Sharing out the kinetic energy in He₄H₃¹⁰⁺ as a piece of the simple cubic lattice

Nuclei 1–7, of charges 2, 2, 1, 1, 1, 2, 2, are fixed at (0,0,1), (0,1,1), (1,1,0), (1,1,1), (1,2,1), (2,0,1) and (2,1,1). An electron in ℝ³, at distances r₁, …, r₇ from them, has H = −½Δ − 2/r₁ − 2/r₂ − 1/r₃ − 1/r₄ − 1/r₅ − 2/r₆ − 2/r₇ in atomic units. How well do fragments of fewer than 7 nuclei bound its ground energy E from below?

Bounds are rounded outwards (lower ones down, upper ones up). Gaps, and the percentages of them closed, come from the printed bounds.

The point group Cs makes the sites within {1,6} and {2,7} equivalent. The distances are
site | to 1 | to 2 | to 3 | to 4 | to 5 | to 6 | to 7
1 | 0 | 1 | 1.73 | 1.41 | 2.24 | 2 | 2.24
2 | 1 | 0 | 1.41 | 1 | 1.41 | 2.24 | 2
3 | 1.73 | 1.41 | 0 | 1 | 1.41 | 1.73 | 1.41
4 | 1.41 | 1 | 1 | 0 | 1 | 1.41 | 1
5 | 2.24 | 1.41 | 1.41 | 1 | 0 | 2.24 | 1.41

If H is an average of Hamiltonians with charges on fewer sites, E is at least the average of their ground energies, since H's ground state is a trial state for each of these fragments. If each fragment's weight is shared among its images under Cs, it's enough to match the total charges 4 on {1,6}, 4 on {2,7}, 1 on {3}, 1 on {4} and 1 on {5}. Single atoms do best with charge 11 each and the weights 4/11, 4/11, 1/11, 1/11 and 1/11, which gives E ≥ −60.5. For more sites, a search with linear programs picks weights, and charges in steps of 0.5. Beyond pairs it skips some sets of sites, favouring the most spread out. Pairs are certified in spheroidal coordinates, larger fragments by Birman–Schwinger.

With nearest-neighbour pairs:
−½Δ − 6/r₁ − 6/r₂ (sites 1 apart) ≥ −24.44, weight 2/3
−½Δ − 6/r₃ − 3/r₄ (sites 1 apart) ≥ −21.02, weight 1/6
−½Δ − 3/r₄ − 6/r₅ (sites 1 apart) ≥ −21.02, weight 1/6
The charges add up: (2/3)(6) = 4 on {1,6}; (2/3)(6) = 4 on {2,7}; (1/6)(6) = 1 on {3}; (1/6)(3) + (1/6)(3) = 1 on {4}; (1/6)(6) = 1 on {5}. So E ≥ −(2/3)(24.44) − (1/6)(21.02) − (1/6)(21.02) ≥ −23.30.

With all pairs:
−½Δ − 5.5/r₁ − 5.5/r₃ (sites 1.73 apart) ≥ −18.33, weight 2/11
−½Δ − 5.5/r₁ − 5.5/r₄ (sites 1.41 apart) ≥ −19.11, weight 2/11
−½Δ − 5.5/r₁ − 5.5/r₅ (sites 2.24 apart) ≥ −17.59, weight 2/11
−½Δ − 5.5/r₁ − 5.5/r₇ (sites 2.24 apart) ≥ −17.59, weight 2/11
−½Δ − 5.5/r₂ − 5.5/r₇ (sites 2 apart) ≥ −17.89, weight 3/11
The charges add up: (2/11)(5.5) + (2/11)(5.5) + (2/11)(5.5) + (2/11)(5.5) = 4 on {1,6}; (2/11)(5.5) + (3/11)(11) = 4 on {2,7}; (2/11)(5.5) = 1 on {3}; (2/11)(5.5) = 1 on {4}; (2/11)(5.5) = 1 on {5}. So E ≥ −(2/11)(18.33) − (2/11)(19.11) − (2/11)(17.59) − (2/11)(17.59) − (3/11)(17.89) ≥ −18.09.

With triples:
−½Δ − 3.5/r₁ − 3.5/r₂ − 4/r₇ (sites 1, 2.24, 2 apart) ≥ −12.37, weight 24/161
−½Δ − 3.5/r₁ − 3.5/r₄ − 3.5/r₆ (sites 1.41, 2, 1.41 apart) ≥ −11.34, weight 38/161
−½Δ − 4/r₁ − 4/r₄ − 4/r₆ ≥ −13.87, weight 1/23
−½Δ − 3.5/r₁ − 3.5/r₅ − 3.5/r₆ (sites 2.24, 2, 2.24 apart) ≥ −9.60, weight 34/161
−½Δ − 4/r₂ − 3.5/r₃ − 4/r₇ (sites 1.41, 2, 1.41 apart) ≥ −12.76, weight 2/7
−½Δ − 4/r₂ − 3.5/r₅ − 4/r₇ (sites 1.41, 2, 1.41 apart) ≥ −12.76, weight 12/161
The charges add up: (24/161)(3.5) + (38/161)(7) + (1/23)(8) + (34/161)(7) = 4 on {1,6}; (24/161)(7.5) + (2/7)(8) + (12/161)(8) = 4 on {2,7}; (2/7)(3.5) = 1 on {3}; (38/161)(3.5) + (1/23)(4) = 1 on {4}; (34/161)(3.5) + (12/161)(3.5) = 1 on {5}. So E ≥ −(24/161)(12.37) − (38/161)(11.34) − (1/23)(13.87) − (34/161)(9.60) − (2/7)(12.76) − (12/161)(12.76) ≥ −11.75.

With quadruples:
−½Δ − 2.5/r₁ − 2.5/r₂ − 2.5/r₃ − 3/r₇ (sites 1, 1.73, 2.24, 1.41, 2, 1.41 apart) ≥ −9.59, weight 2/5
−½Δ − 2.5/r₁ − 2.5/r₂ − 2.5/r₆ − 2.5/r₇ (sites 1, 2, 2.24, 2.24, 2, 1 apart) ≥ −8.79, weight 3/55
−½Δ − 3/r₁ − 3/r₂ − 3/r₆ − 3/r₇ ≥ −11.22, weight 8/55
−½Δ − 3/r₁ − 2.5/r₄ − 2.5/r₅ − 3/r₆ (sites 1.41, 2.24, 2, 1, 1.41, 2.24 apart) ≥ −10.08, weight 2/11
−½Δ − 3.5/r₁ − 2.5/r₄ − 2.5/r₅ − 3/r₇ (sites 1.41, 2.24, 2.24, 1, 1, 1.41 apart) ≥ −11.57, weight 12/55
The charges add up: (2/5)(2.5) + (3/55)(5) + (8/55)(6) + (2/11)(6) + (12/55)(3.5) = 4 on {1,6}; (2/5)(5.5) + (3/55)(5) + (8/55)(6) + (12/55)(3) = 4 on {2,7}; (2/5)(2.5) = 1 on {3}; (2/11)(2.5) + (12/55)(2.5) = 1 on {4}; (2/11)(2.5) + (12/55)(2.5) = 1 on {5}. So E ≥ −(2/5)(9.59) − (3/55)(8.79) − (8/55)(11.22) − (2/11)(10.08) − (12/55)(11.57) ≥ −10.31.

All 7 nuclei together, with 9 Sturmian shells each, give −9.199 ≤ E ≤ −9.146 in 1.5 s. Gaps are measured from −9.146.
fragments | site sets tried | lower | gap/(−E) | previous gap closed | added time
atoms | 5 | −60.5 | 561% | – | –
nearest-neighbour pairs | 4 | −23.30 | 155% | 72% | 0.6 s
all pairs | 13 | −18.09 | 98% | 37% | 0.5 s
triples | 11 | −11.75 | 28% | 71% | 24 s
quadruples | 10 | −10.31 | 13% | 55% | 19 s

By weight, the chosen pairs are 1.93 apart, against 1.54 over all 21 pairs. Searching again without one pair and its equivalents takes −18.09 to −18.29 for {2,7}, −18.27 for {1,4}, −18.17 for {1,3}, −18.17 for {1,5} and −18.14 for {1,7}. The pair bound lets each fragment choose its own state, with these uncertified moments:
state | ⟨−½Δ⟩ | ⟨1/r⟩ at 1,6 | ⟨1/r⟩ at 2,7 | ⟨1/r⟩ at 3 | ⟨1/r⟩ at 4 | ⟨1/r⟩ at 5
{1,3}, charges 5.5, 5.5 | 15.0 | 3.03 | – | 3.03 | – | –
{1,4}, charges 5.5, 5.5 | 14.7 | 3.07 | – | – | 3.07 | –
{1,5}, charges 5.5, 5.5 | 15.1 | 2.97 | – | – | – | 2.97
{1,7}, charges 5.5, 5.5 | 15.1 | 2.97 | 2.97 | – | – | –
{2,7}, charges 5.5, 5.5 | 15.1 | – | 3.00 | – | – | –
all 7 | 1.9 | 0.856 | 1.14 | 0.893 | 1.43 | 0.776
On average they pay 15.0 of kinetic energy for 33.1 of attraction, where the real state pays 1.9 for 11.0.

The nuclei repel by at least 34.86, so the −23.30 from nearest-neighbour pairs, unlike the atoms' bound, puts this geometry above −2, the energy of He⁺ and 6 distant bare nuclei.